The saturation field of the spin-1 Ising–Heisenberg J₁–J₂ chain with single-ion anisotropy

Each site n ∈ ℤ has a spin Sₙ of length 1 (ħ = 1), and

H = H₀ − h Sᶻ_total, with H₀ = Σₙ [−SᶻₙSᶻₙ₊₁ + Sₙ·Sₙ₊₂ + 2 (Sᶻₙ)²].

Bracket h_sat, the least h at which the polarized state is a ground state.

Bounds and percentage ranges are rounded outwards (lower ends down, upper ends up), sometimes with a tiny safety margin. Excesses come from the printed numbers.

The polarized state has ⟨H₀⟩ = −1 + 1 + 2 × 1 = 2 per site. A magnon (one spin lowered by a step) of momentum k costs h + T(k), with T(k) = −2 + 2 cos 2k.

With u = cos k, h + T = h + 4u² − 4. This is h at k = 0 and h at k = π. Over all k, the largest root in h occurs at cos k = 0. Below it a magnon lowers the energy, so h_sat ≥ h₁ = 4, where h + T = 4u².

For each spin let ν = s − Sᶻ and β = S⁺/√(2s). Then, summing the quadratic form over sites, H = const + β†(h + T)β + V, with

V = Σₙ [−νₙνₙ₊₁ + νₙνₙ₊₂ + (h + 2) νₙ(νₙ − 1)/2].

At h = 4, with |A|² = A†A, β†(h + T)β = Σₙ [(1/2) |S⁺ₙ + S⁺ₙ₊₂|²]. Magnons attract through νₙνₙ₊₁, so h₁ might not suffice.

N magnons that change H₀ by E prove h_sat ≥ −E/N. A site named twice is lowered twice. On Bloch sums of the magnon pairs S₁S₂, S₁S₄, S₁S₆ and S₁S₈ with momentum π, H₀ changes by [[−7, 2, 0, 0], [2, −4, 2, 0], [0, 2, −4, 2], [0, 0, 2, −4]], with lowest level at most −8.2905, so h_sat ≥ 4.1452, above h₁. Each row below limits the span from the first magnon to the last, in sites, which cramps the larger N.

N | greatest span | states | momentum | mean span | h_sat ≥ | above h₁?
2 | 48 | 49 | π | 2.6 | 4.1666 | yes
3 | 24 | 324 | 0.5π | 11.8 | 4.0942 | yes
4 | 12 | 430 | 0 | 8.2 | 4.0178 | yes
5 | 8 | 378 | 0.5π | 6.6 | 3.4945 | no
6 | 6 | 216 | π | 5.4 | 2.8806 | no

The two magnons favour S₁S₂ (56%), S₁S₄ (25%) and S₁S₆ (11%), with the rest spread over other configurations.

From above, H is the sum of the translates of

K = −(1/2) (Sᶻ₁Sᶻ₂ + Sᶻ₂Sᶻ₃) + S₁·S₃ + (2/3) [(Sᶻ₁)² + (Sᶻ₂)² + (Sᶻ₃)²] − h[(1/3) (Sᶻ₁ + Sᶻ₂ + Sᶻ₃)],

whose polarized state lies below all its states with 1, 2, 3 and 4 magnons beyond h ≈ 6.50000, 3.886, 3.257 and 1.943 respectively (no larger number needs more than the highest of these), so h_sat ≤ 6.50001. Longer runs of sites, and added terms that cancel between translates, give these upper bounds:

cluster | equal shares | best terms added | excess over 4.1666 | time
S₁S₂S₃ | 6.50001 | 4.50001 | 8.0% | 0.07 s
S₁…S₄ | 4.531 | 4.50001 | 8.0% | 0.1 s
S₁…S₅ | 4.992 | 4.351 | 4.4% | 0.3 s

So 4.1666 ≤ h_sat ≤ 4.351, which exceeds h₁ by 4.1 to 8.8%. The lower bound comes from the row with N = 2 and greatest span 48, and the upper from the row S₁…S₅, by separate certificates that are not printed.

With coupling g on (Sᶻₙ)², and 2, 3 and 4 magnons kept within spans of only 32, 16 and 10 sites, which can understate or hide their binding:

g | h₁ | reached at | from 2 to 4 magnons | best upper bound on S₁…S₅
0.5 | 2.5 | cos k = 0 | 2.6666 (N = 2) | 2.8508
1 | 3 | cos k = 0 | 3.1666 (N = 2) | 3.3508
3 | 5 | cos k = 0 | 5.1666 (N = 2) | 5.3508
4 | 6 | cos k = 0 | 6.1666 (N = 2) | 6.3508
6 | 8 | cos k = 0 | 8.1666 (N = 2) | 8.3508